Pairing of 5 active spin-½ fermions in momentum shells of a periodic square: quasi-spin bounds

Above five frozen levels, the model keeps five levels at ε = 0, 1, 2, 5, 8 (in model units), with room for 4, 4, 8, 8, 4 time-reversed pairs. Of the 5 spin-½ fermions, one in level 1 stays unpaired (seniority 1), and its fixed energy 0 is left out. With p_j pairs in level j, and S₊ = Σ S_j₊ creating a pair in any state,
H = 2 p₂ + 4 p₃ + 10 p₄ + 16 p₅ − G S₊S₋, G = 1.5.
Bound the lowest energy E in this sector.

Bounds are rounded outwards (lower ones down, upper ones up), and the terms that go into them to the safe side. Gaps come from the printed numbers, unless stated otherwise.

Blocking leaves Ω = 3, 4, 8, 8, 4 places for 2 pairs. The levels are quasi-spins 3/2, 2, 4, 4, 2, with S_j₊S_j₋ = p_j(Ω_j − p_j + 1). The Fermi sea p = (2, 0, 0, 0, 0) gives E ≤ 0 − 1.5·(2·2) = −6. The total quasi-spin is ≤ 27/2, so its Casimir gives S₊S₋ ≤ 2·26 = 52 and E ≥ 0 − 1.5·52 = −78. The state φ that attains 52 fills each level to 2/27, and has energy (2/27)·184 − 78 ≤ −64.3.

Cauchy–Schwarz. With weights w = 0.131, 0.165, 0.314, 0.271, 0.119 of sum 1, S₊S₋ ≤ Σ S_j₊S_j₋/w_j, so H ≥ Σ f_j(p_j) with convex f_j:
f₁ = −(1.5/0.131) p(4 − p), increments −34.4, −11.5, 11.5
f₂ = 2 p − (1.5/0.165) p(5 − p), increments −34.4, −16.2, 2.0, 20.2
f₃ = 4 p − (1.5/0.314) p(9 − p), increments −34.2, −24.7, −15.1, −5.6, 4.0, 13.6, 23.1, 32.7
f₄ = 10 p − (1.5/0.271) p(9 − p), increments −34.3, −23.2, −12.1, −1.1, 10.0, 21.1, 32.1, 43.2
f₅ = 16 p − (1.5/0.119) p(5 − p), increments −34.4, −9.2, 16.0, 41.2
The 2 smallest increments end at −34.4 (next: −34.4) and give p = (0, 1, 0, 0, 1), so E ≥ 0 − 34.37 + 0 + 0 − 34.43 ≥ −68.80.

Cooper pairs as bosons. Since p_j ≥ S_j₊S_j₋/Ω_j, Cauchy–Schwarz shows that each pair has at least the energy z, for any z < 0 with G Σ Ω_j/(2ε_j − z) ≤ 1. At z = −34.3 that sum is 1.5·(3/34.3 + 4/36.3 + 8/38.3 + 8/44.3 + 4/50.3) < 1, so E ≥ 2·(−34.3) ≥ −68.60.

Schur complement. The state φ draws 2 of 27 places without replacement, so its energy variance is (2·25/26)·[1968/27 − (184/27)²] ≤ 50.86. Orthogonal to φ the quasi-spin is ≤ 25/2, so S₊S₋ ≤ 1·25 and H ≥ 0 − 1.5·25 = −37.5. With φ's energy rounded down, the lower root of (−64.371 − E)(−37.5 − E) = 50.86 gives E ≥ −66.15.

Barta. No off-diagonal element of H is positive, so E is at least the least local energy Hψ/ψ of any ψ > 0. With the amplitude Π x_j^p_j on each placement of the 2 pairs, Hψ/ψ = Σ 2ε_j p_j − G[2 + (Σ p_j/x_j)(Σ (Ω_j − p_j) x_j)]. For x = 1, 0.9449, 0.8956, 0.7743, 0.6819, the five lowest of the 15 fillings p and the highest are
(0, 0, 0, 0, 2): 32 − 1.5·(2 + 2.9329814·21.5026) ≥ −65.6001
(0, 2, 0, 0, 0): 4 − 1.5·(2 + 2.116627·20.9766) ≥ −65.5995
(2, 0, 0, 0, 0): 0 − 1.5·(2 + 2·20.8664) ≥ −65.5992
(0, 0, 2, 0, 0): 8 − 1.5·(2 + 2.23314·21.0752) ≥ −65.5959
(0, 0, 0, 2, 0): 20 − 1.5·(2 + 2.582979·21.3178) ≥ −65.5952
(1, 0, 0, 0, 1): 16 − 1.5·(2 + 2.466491·21.1845) ≥ −65.3771
So E ≥ −65.6001.

The projected BCS state (S₁₊ + 0.95 S₂₊ + 0.9 S₃₊ + 0.77 S₄₊ + 0.68 S₅₊)²|blocked⟩/2! has a squared norm of about 186, the t² coefficient of (1 + t)³ (1 + 0.9025 t)⁴ (1 + 0.81 t)⁸ (1 + 0.5929 t)⁸ (1 + 0.4624 t)⁴. It has ⟨p⟩ ≈ 0.301, 0.364, 0.657, 0.487, 0.191 and, from unrounded values, Σ 2ε_j⟨p_j⟩ ≤ 11.27799 and ⟨S₊S₋⟩ ≥ 51.22118, so E ≤ 11.27799 − 1.5·51.22118 ≤ −65.5537. Barta's least and greatest local energies Hψ/ψ for a converged ψ > 0 (15 components, 20 ms) give −65.5553 ≤ E ≤ −65.5552, with ⟨p⟩ ≈ 0.301, 0.361, 0.653, 0.493, 0.192. That upper bound is a gain of 59.5552 on the sea, of which this projected state misses 0.0025%.

The column G = 1.5 gives the gap from each lower bound above to −65.5552, as a share of that gain. The other two use their own gains, and retuned, unrounded bounds.
method | G = 0.375 | G = 1.5 | G = 6 | time
Casimir | 116% | 21% | 4.8% | <1 ms
Cauchy–Schwarz | 10% | 5.4% | 4.4% | 40 ms
bosons | 10% | 5.1% | 3.6% | 0.2 s
Schur | 61% | 1.0% | 0.012% | <1 ms
Barta | 1.4% | 0.075% | 0.0044% | 20 ms